Shooting with a truncated series for a quadratic-plus-quartic potential in two dimensions

(a) A particle in two dimensions has H = −∇² + V with V = r⁴/10 + 9r² (ħ²/2m = 1). E₀ is its lowest energy. Enclose E₀ with a few terms of a Taylor series.
(b) E₀ is its lowest energy with angular momentum ℓ = 1. The rest is as in (a).
(c) E₀ is its lowest energy with angular momentum ℓ = 3. The rest is as in (a).

(a) The ground state has no node, so work among radial states. Here ∇²ψ = ψ″ + ψ′/r, with weight r.

Solve (H − E)Pφ = 0 by a series P = Σcₙrⁿ with c₀ = 1, and cut it off, leaving (H − E)Pφ = Rφ. If P > 0 and R ≥ 0, Barta's inequality gives E₀ ≥ E. If R ≤ 0 up to a first zero of P, then Pφ cut off there is a trial state, and E₀ ≤ E.

With E = 6 and φ = e^(−5r²/4), n²cₙ = (5n − 11)cₙ₋₂ + (11/4)cₙ₋₄ + (1/10)cₙ₋₆. So c₂ = (−1)/4 = −1/4 and c₄ = (−9/4 + 11/4)/16 = 1/32. Stopping there,
  P = r⁴/32 − r²/4 + 1 = (1/32)(r² − 4)² + 1/2 > 0
  R = r⁸/320 + 39r⁶/640 + r⁴/160 ≥ 0
so E₀ ≥ 6.

With E = 61/10 and φ = e^(−3r²/2), n²cₙ = (6n − 121/10)cₙ₋₂ + (1/10)cₙ₋₆. So c₂ = (−1/10)/4 = −1/40 and c₄ = (−119/400)/16 = −119/6400. Stopping there,
  P(3) = 1 − 9/40 − 9639/6400 < 0
  −R = 119r⁸/64000 + r⁶/400 + 22041r⁴/64000 ≥ 0 up to r = 3
so E₀ ≤ 61/10 = 6.1.

So 6.000 ≤ E₀ ≤ 6.100, a gap of 1.7% of the zero-point energy. Numerically (uncertified) E₀ ≈ 6.0220. On the same scale the lower bound misses it by 0.37%, and the upper by 1.3%.

(b) Writing ψ = re^(iθ)f(r) makes f a radial function in 4 dimensions, with ∇²f = f″ + 3f′/r and weight r³.

With E = 12 and φ = e^(−3r²/2), n(n + 2)cₙ = (6n − 12)cₙ₋₂ + (1/10)cₙ₋₆. So c₂ = 0/8 = 0 and c₄ = 0/24 = 0. Stopping there,
  P = 1 > 0
  R = r⁴/10 ≥ 0
so E₀ ≥ 12.

With E = 121/10 and φ = e^(−3r²/2), n(n + 2)cₙ = (6n − 121/10)cₙ₋₂ + (1/10)cₙ₋₆. So c₂ = (−1/10)/8 = −1/80 and c₄ = (−119/800)/24 = −119/19200. Stopping there,
  P(4) = 1 − 1/5 − 119/75 < 0
  −R = 119r⁸/192000 + r⁶/800 + 9241r⁴/192000 ≥ 0 up to r = 4
so E₀ ≤ 121/10 = 12.1.

So 12.000 ≤ E₀ ≤ 12.100, a gap of 0.83% of the height above the bottom of the well. Numerically (uncertified) E₀ ≈ 12.0659. On the same scale the lower bound misses it by 0.55%, and the upper by 0.28%.

(c) Writing ψ = r³e^(3iθ)f(r) makes f a radial function in 8 dimensions, with ∇²f = f″ + 7f′/r and weight r⁷.

With E = 24 and φ = e^(−3r²/2), n(n + 6)cₙ = (6n − 12)cₙ₋₂ + (1/10)cₙ₋₆. So c₂ = 0/16 = 0 and c₄ = 0/40 = 0. Stopping there,
  P = 1 > 0
  R = r⁴/10 ≥ 0
so E₀ ≥ 24.

With E = 97/4 and φ = e^(−3r²/2), n(n + 6)cₙ = (6n − 49/4)cₙ₋₂ + (1/10)cₙ₋₆. So c₂ = (−1/4)/16 = −1/64 and c₄ = (−47/256)/40 = −47/10240. Stopping there,
  P(5) = 1 − 25/64 − 5875/2048 < 0
  −R = 47r⁸/102400 + r⁶/640 + 369r⁴/40960 ≥ 0 up to r = 5
so E₀ ≤ 97/4 = 24.25.

So 24.000 ≤ E₀ ≤ 24.250, a gap of 1.0% of the height above the bottom of the well. Numerically (uncertified) E₀ ≈ 24.2181. On the same scale the lower bound misses it by 0.90%, and the upper by 0.13%.